Two qubits with antisymmetric exchange, and two modes with anisotropic and transverse coupling

With Pauli matrices X, Y, Z and untruncated oscillators a and b, in units of a's quantum,
H = 0.5(Z₁ + Z₂) − 0.5(X₁Z₂ − Z₁X₂) + a†a + 2b†b + [(0.6X₁ + 0.3iY₁)a† + h.c.] + 0.4(X₁ + X₂)(b + b†).
Bound the ground energy E from below, by sums of squares and by constraints on the ground state's moments.

Bounds are rounded outwards (lower ones down, upper ones up). Gaps and percentages come from the printed numbers, unless stated otherwise.

H is real. A Ritz state with up to 8 quanta gives E ≤ −1.81558979, which is S ≈ 0.401 below the uncoupled level at −1.4142. Dropping the squares A†A with A = 0.6X₁ + 0.3iY₁ + a and 2A†A with A = 0.2(X₁ + X₂) + b leaves −0.61 + 0.86Z₁ + 0.5Z₂ − 0.16X₁X₂ − 0.5(X₁Z₂ − Z₁X₂), so E ≥ −2.3194, a gap of 1.3 S.

Any other squares A†A may be dropped too, if what remains acts on the qubits alone. Letting A combine a, a†, b, b† and qubit operators of the same symmetry gives −1.8635, closing 90% of that gap. Further terms in A, the best pair first, with the runners-up in brackets:
Z₁a and Z₁a†: −1.8271, 98% closed (in their place, the pair with Z₁Z₂a would reach about −1.8386 and that with Z₁X₂a −1.8402).
X₁Z₂a and X₁Z₂a†: −1.8192, 99% closed (in their place, the pair with X₁a would reach about −1.8194 and that with iY₁a −1.8220).

Pruned and rounded, such a certificate is H = R + Σ Qᵢⱼvᵢ†vⱼ, with Q positive semidefinite and given by its lower triangle:
v = (1, X₁, iY₁, X₂, iY₁X₂, a, a†, b, Z₁a, Z₁a†),
Q = [0.163; 0.252, 0.84; −0.128, −0.285, 0.124; −0.073, −0.035, 0.058, 0.115; −0.116, −0.25, 0.108, 0.053, 0.098; −0.068, 0.451, −0.076, 0.031, −0.057, 0.885; 0.068, 0.149, −0.064, −0.031, −0.057, 0.038, 0.035; 0, 0.4, 0, 0.4, 0, 0, 0, 2; 0.072, 0.156, −0.068, −0.033, −0.06, 0.035, 0.035, 0, 0.04; −0.072, −0.156, 0.068, 0.033, 0.06, −0.035, −0.035, 0, −0.038, 0.04].
Expanding reproduces H's terms with oscillators, for example:
X₁a: 0.451 + 0.149 − 0.068 + 0.068 = 0.6
iY₁a: −0.156 − 0.156 + 0.076 − 0.064 = −0.3
X₁b: 0.4
X₂b: 0.4
a†a: 0.885 + 0.035 + 0.04 + 0.04 = 1
b†b: 2
a: −0.068 + 0.068 = 0
Z₁a: 0.072 − 0.072 = 0
X₂a: 0.031 − 0.031 = 0
X₁X₂a: −0.06 + 0.06 = 0
What remains is R = −1.415 − 0.504X₁ − 0.07X₂ + 0.5Z₂ + 0.07X₁X₂ − 0.5X₁Z₂, whose lowest eigenvalue gives E ≥ −1.921. This short version closes 79% of the first gap.

Allowing every A that is linear in the oscillators is the same as minimizing ⟨H⟩ over moments of degree 2 with all ⟨A†A⟩ ≥ 0, and gives −1.81586. An eigenstate also has ⟨[H, O]⟩ = 0, which that optimum violates. Of the most violated cases, these four gain most, with shares from unrounded bounds:
[H, X₁Z₂a] = −0.6Z₂ + 0.3Z₁Z₂ − X₁Z₂a + iY₁Z₂a − 0.6(Z₁Z₂a² − Z₁Z₂a†a) − 0.8i(X₁Y₂ab + X₁Y₂b†a) has the mean −0.0062. Imposed alone, it closes 6.7% of what is left.
[H, X₁a] = −0.6 + 0.3Z₁ − X₁a + iY₁a + iY₁X₂a − 0.6(Z₁a² − Z₁a†a) has the mean 0.0064. Imposed alone, it closes 6.4% of what is left.
[H, iY₁a] = 0.3 − 0.6Z₁ + X₁a − iY₁a + X₁X₂a + Z₁Z₂a − 1.2(Z₁a² + Z₁a†a) − 0.8(Z₁ab + Z₁b†a) has the mean 0.0093. Imposed alone, it closes 4.0% of what is left.
[H, iY₂a] = −0.6iX₁Y₂ + 0.3Y₁Y₂ + X₂a − iY₂a − X₁X₂a − Z₁Z₂a − 0.8(Z₂ab + Z₂b†a) has the mean 0.0073. Imposed alone, it closes 3.9% of what is left.
A ground state has ⟨O†[H, O]⟩ ≥ 0 as well, since O cannot lower its energy. The cases that limit the fourth moments are
O = a²: ⟨1.2X₁a†²a + 0.6iY₁a†²a + 2a†²a²⟩ ≤ 0.
O = ab: ⟨0.4(X₁a†b†a + X₂a†b†a) + 0.6X₁a†b†b + 0.3iY₁a†b†b + 3a†b†ab⟩ ≤ 0.
O = b²: ⟨0.8(X₁b†²b + X₂b†²b) + 4b†²b²⟩ ≤ 0.

In the table O runs over the products whose commutator fits the degree, and ⟨Oᵢ†[H, Oⱼ]⟩ is a positive matrix.
constraints | moments | lower bound | gap/S | time
degree 2: squares | 125 | −1.81586 | 6.7e-4 | 20 ms
and [H, O] | 125 | −1.815655 | 1.6e-4 | 30 ms
and O†[H, O] | 125 | −1.815647 | 1.4e-4 | 70 ms
degree 4: squares alone | 571 | −1.81586 | 6.7e-4 | 0.6 s
and O†[H, O] for O = a², ab, b² | 571 | −1.8155968 | 1.7e-5 | 0.5 s
and [H, O] | 571 | −1.81559053 | 1.8e-6 | 0.9 s
and O†[H, O] | 571 | −1.81558981 | 5.0e-8 | 3 s
Squares of degree 4 alone gain nothing, as their quartic terms cannot cancel. The solver's residuals are bounded with the ground state's ‖aᵏψ‖ ≤ 0.9ᵏ and ‖bᵏψ‖ ≤ 0.4ᵏ, which follow from taking those powers for O. Maximizing ⟨H⟩ under the last row's constraints gives E ≤ −1.8155897 with no trial state.

With ⟨H⟩ held below the Ritz bound, the sixth row encloses these moments of the equal mixture of ground states:
moment | first row's optimum (uncertified) | proved
⟨Z₁⟩ | −0.543 | [−0.5433, −0.5432]
⟨Z₂⟩ | −0.799 | [−0.7982, −0.7981]
⟨X₁Z₂⟩ | 0.687 | [0.6878, 0.6879]
⟨Z₁X₂⟩ | −0.484 | [−0.4844, −0.4843]
⟨X₁a⟩ | −0.406 | [−0.4049, −0.4047]
⟨iY₁a⟩ | 0.183 | [0.1835, 0.1836]
⟨X₁b⟩ | −0.146 | [−0.1459, −0.1458]
⟨X₂b⟩ | −0.130 | [−0.1298, −0.1297]
⟨a²⟩ | 0.189 | [0.1878, 0.1879]